Frustrating spins 1/2 on a 3×4 grid

All 12 sites have spin s = 1/2. H = Σ J Sᵢ·Sⱼ over 17 bonds:
J = 4 on 1–5, 4–8, 5–6, 5–9, 7–8, 8–12
J = −1 on 1–2, 2–6, 3–4, 3–7, 6–7, 6–10, 7–11, 9–10, 11–12
J = x on 2–3, 10–11
As x rises from 0, bound the first point x* at which the ground state's total spin changes.

Bounds are rounded outwards (lower ones down, upper ones up), and the intercepts and slopes of the states' lines are rounded up. Percentages come from the printed bounds.

Write H = A + xB. For x ≤ 0, Lieb–Mattis applies to the sublattices {1,2,3,4,6,7,9,10,11,12} and {5,8}, of spins 10×1/2 = 5 and 2×1/2 = 1, so S = 4. Let E be the lowest energy with S = 4, and F that of the other 6 sectors. Certified diagonalization (<0.1 s) gives, at x = 0:
S | multiplets | energy ≥ | slope ⟨B⟩ ≤
0 | 132 | −11.483 | −0.731
1 | 297 | −11.537 | −0.645
2 | 275 | −11.636 | −0.439
3 | 154 | −11.766 | −0.069
4 | 54 | −11.916 | 0.499
5 | 11 | −4.112 | 0.501
6 | 1 | 3.749 | 0.501

Split B into solvable pieces:
  S₂·S₃ ≥ −(1/2)×(1/2 + 1) = −0.75; likewise S₁₀·S₁₁
So B ≥ −2×0.75 = −1.5. By Weyl, F ≥ −11.766 − 1.5x while E's state at x = 0 gives E ≤ −11.915 + 0.499x, so x* ≥ 0.149/1.999 ≥ 0.0745.

E and F are concave, so they lie above their chords and below their states' lines ⟨A⟩ + x⟨B⟩. The spin holds while one of E's lines is under F's chords, and has changed once one of F's lines is under E's chords. A coarse scan first finds the spin changed at x = 0.5, so start there.
x = 0.5: E ≥ −11.667 with line −11.915 + 0.499x, and F ≥ −11.931 (S = 2) with line −11.557 − 0.746x.
  −11.915 + 0.499x minus F's chord is −0.149 at 0 and 0.2655 at 0.5, so x* ≥ 0.5×0.149/0.4145 ≥ 0.179.
  S = 3's line from x = 0, −11.765 − 0.069x, minus E's chord is 0.151 at 0 and −0.1325 at 0.5, so x* ≤ 0.5×0.151/0.2835 ≤ 0.267.
x = 0.2: E ≥ −11.816 with line −11.915 + 0.499x, and F ≥ −11.787 (S = 3) with line −11.759 − 0.131x.
  [0, 0.2] is safe: at worst, at 0.2, −11.815 < −11.787.
  −11.915 + 0.499x minus F's chord is −0.0282 at 0.2 and 0.2655 at 0.5, so x* ≥ 0.2 + 0.3×0.0282/0.2937 ≥ 0.228.
  −11.759 − 0.131x minus E's chord is 0.0308 at 0.2 and −0.1575 at 0.5, so x* ≤ 0.2 + 0.3×0.0308/0.1883 ≤ 0.250.
x = 0.26: E ≥ −11.7861 with line −11.9155 + 0.4983x, and F ≥ −11.7945 (S = 3) with line −11.7558 − 0.1486x.
  −11.9155 + 0.4983x minus F's chord is −0.02884 at 0.2 and 0.008558 at 0.26, so x* ≥ 0.2 + 0.06×0.02884/0.037398 ≥ 0.2462.
  −11.7558 − 0.1486x minus E's chord is 0.03048 at 0.2 and −0.008336 at 0.26, so x* ≤ 0.2 + 0.06×0.03048/0.038816 ≤ 0.2472.
x = 0.2467: E ≥ −11.7927 with line −11.9155 + 0.4983x, and F ≥ −11.7925 (S = 3) with line −11.7567 − 0.1447x.
  [0.2, 0.2467] is safe: at worst, at 0.2467, −11.79256 < −11.79250.
  −11.9155 + 0.4983x minus F's chord is −0.00006939 at 0.2467 and 0.008558 at 0.26, so x* ≥ 0.2467 + 0.0133×0.00006939/0.00862739 ≥ 0.2468.
  −11.7558 − 0.1486x minus E's chord is 0.00024038 at 0.2467 and −0.008336 at 0.26, so x* ≤ 0.2467 + 0.0133×0.00024038/0.00857638 ≤ 0.2471.

So 0.2468 ≤ x* ≤ 0.2471. The width is 0.12% of the lower end, and Weyl's bound reached 30% of that end. To first order in x, S = 3 would cross at (−11.766 + 11.916)/(0.499 + 0.069) ≈ 0.264. Classical spins start to cant near 0.306. Further diagonalization finds a ground state with S = 3 at x = 0.248; S = 2 at x = 0.5; S = 1 at x = 1, 1.5 and 2; S = 2 at x = 3, 5 and 10.